An electron in a tetragonal nanocrystal with 24 facets

In nm, the crystal is cut out by x + z ≤ 8, 2x + z ≤ 15 and x + y + 2z ≤ 14, with their images under all sign changes and the exchange of x and y. Bound the lowest eigenvalue λ of the continuum −∇² with hard walls, and the confinement energy 38.1λ/m meV for an effective mass of m = 0.04 electron masses.

Bounds are rounded outwards (lower ones down, upper ones up). Gaps, percentages and energies in meV come from the printed bounds.

facet | copies | corners | area | distance from (0, 0, 0) | copies×area/distance
x + z = 8 | 8 | (7, −5, 1), (7, 5, 1), (2, 0, 6) | 25√2 | 4√2 | 50
2x + z = 15 | 8 | (15/2, −13/2, 0), (15/2, 13/2, 0), (7, 5, 1), (7, −5, 1) | 23√5/4 | 3√5 | 46/3
x + y + 2z = 14 | 8 | (0, 2, 6), (0, 0, 7), (2, 0, 6), (7, 5, 1), (15/2, 13/2, 0), (13/2, 15/2, 0), (5, 7, 1) | 25√6/2 | 7√6/3 | 300/7

The volume is 1600/3 + 230 + 1400/3 = 1230, and a ball of that volume has a lower level (Faber–Krahn), so λ ≥ 0.2234. A trial state that is constant on scaled copies of the surface gives λ ≤ π²Σ(area/distance)/(3×volume) ≈ π²×108.19/(3×1230.0), at most 0.2894.

The section at height z or −z has the area S = 223 − 34z − z² for 0 ≤ z ≤ 1, 248 − 64z + 4z² for 1 ≤ z ≤ 6 and 392 − 112z + 8z² for 6 ≤ z ≤ 7. By Faber–Krahn in the plane it costs at least V = (2.4048255…)²π/S, so the lowest level of −f″ + Vf is a lower bound. With each slab's least V, integrate −f″ + Vf = 0.196f downwards from f(7) = 0:

down to z | largest S | V ≥ | −f′/f
6.8 | 0.3200 | 56.7 | 8.30
6.4 | 2.880 | 6.30 | 2.87
6 | 8.000 | 2.27 | 1.78
5.6 | 15.04 | 1.20 | 1.29
5.2 | 23.36 | 0.777 | 1.01
4.8 | 32.96 | 0.551 | 0.823
4.4 | 43.84 | 0.414 | 0.686
4 | 56.00 | 0.324 | 0.579
3.6 | 69.44 | 0.261 | 0.491
3.2 | 84.16 | 0.215 | 0.417
2.8 | 100.2 | 0.181 | 0.352
2.4 | 117.4 | 0.154 | 0.294
2 | 136.0 | 0.133 | 0.240
1.6 | 155.8 | 0.116 | 0.190
1.2 | 177.0 | 0.102 | 0.141
0.8 | 195.2 | 0.0930 | 0.094
0.4 | 209.2 | 0.0868 | 0.049
0 | 223.0 | 0.0814 | 0.0025

With no node and f still growing at the middle, λ ≥ 0.196. Among states even under x → −x, y → −y and z → −z, Liu's Crouzeix–Raviart bound (12611 faces) puts the first two levels above 0.236 and 0.639. Given the second, Lehmann–Goerisch turns each Ritz upper bound into a lower one, here with polynomials on 100 tetrahedra:

degree | functions | lower | upper | gap/upper | time
2 | 144 | 0.2477 | 0.2520 | 1.7% | 30 ms
3 | 472 | 0.24928 | 0.24947 | 0.076% | 60 ms
4 | 1104 | 0.249343 | 0.249389 | 0.018% | 0.1 s
6 | 3680 | 0.2493629 | 0.2493710 | 0.0032% | 1.0 s

With 0.2493629 ≤ λ ≤ 0.2493710, the energy is 237.518 to 237.526 meV, of which Faber–Krahn proves 90% and the slices 79%. The lowest level that is odd under x → −x lies in [0.47077, 0.47095], by the same method, so it is 210.88 to 211.07 meV higher. The lowest level that is odd under z → −z lies in [0.56966, 0.56981], by the same method, so it is 305.07 to 305.23 meV higher.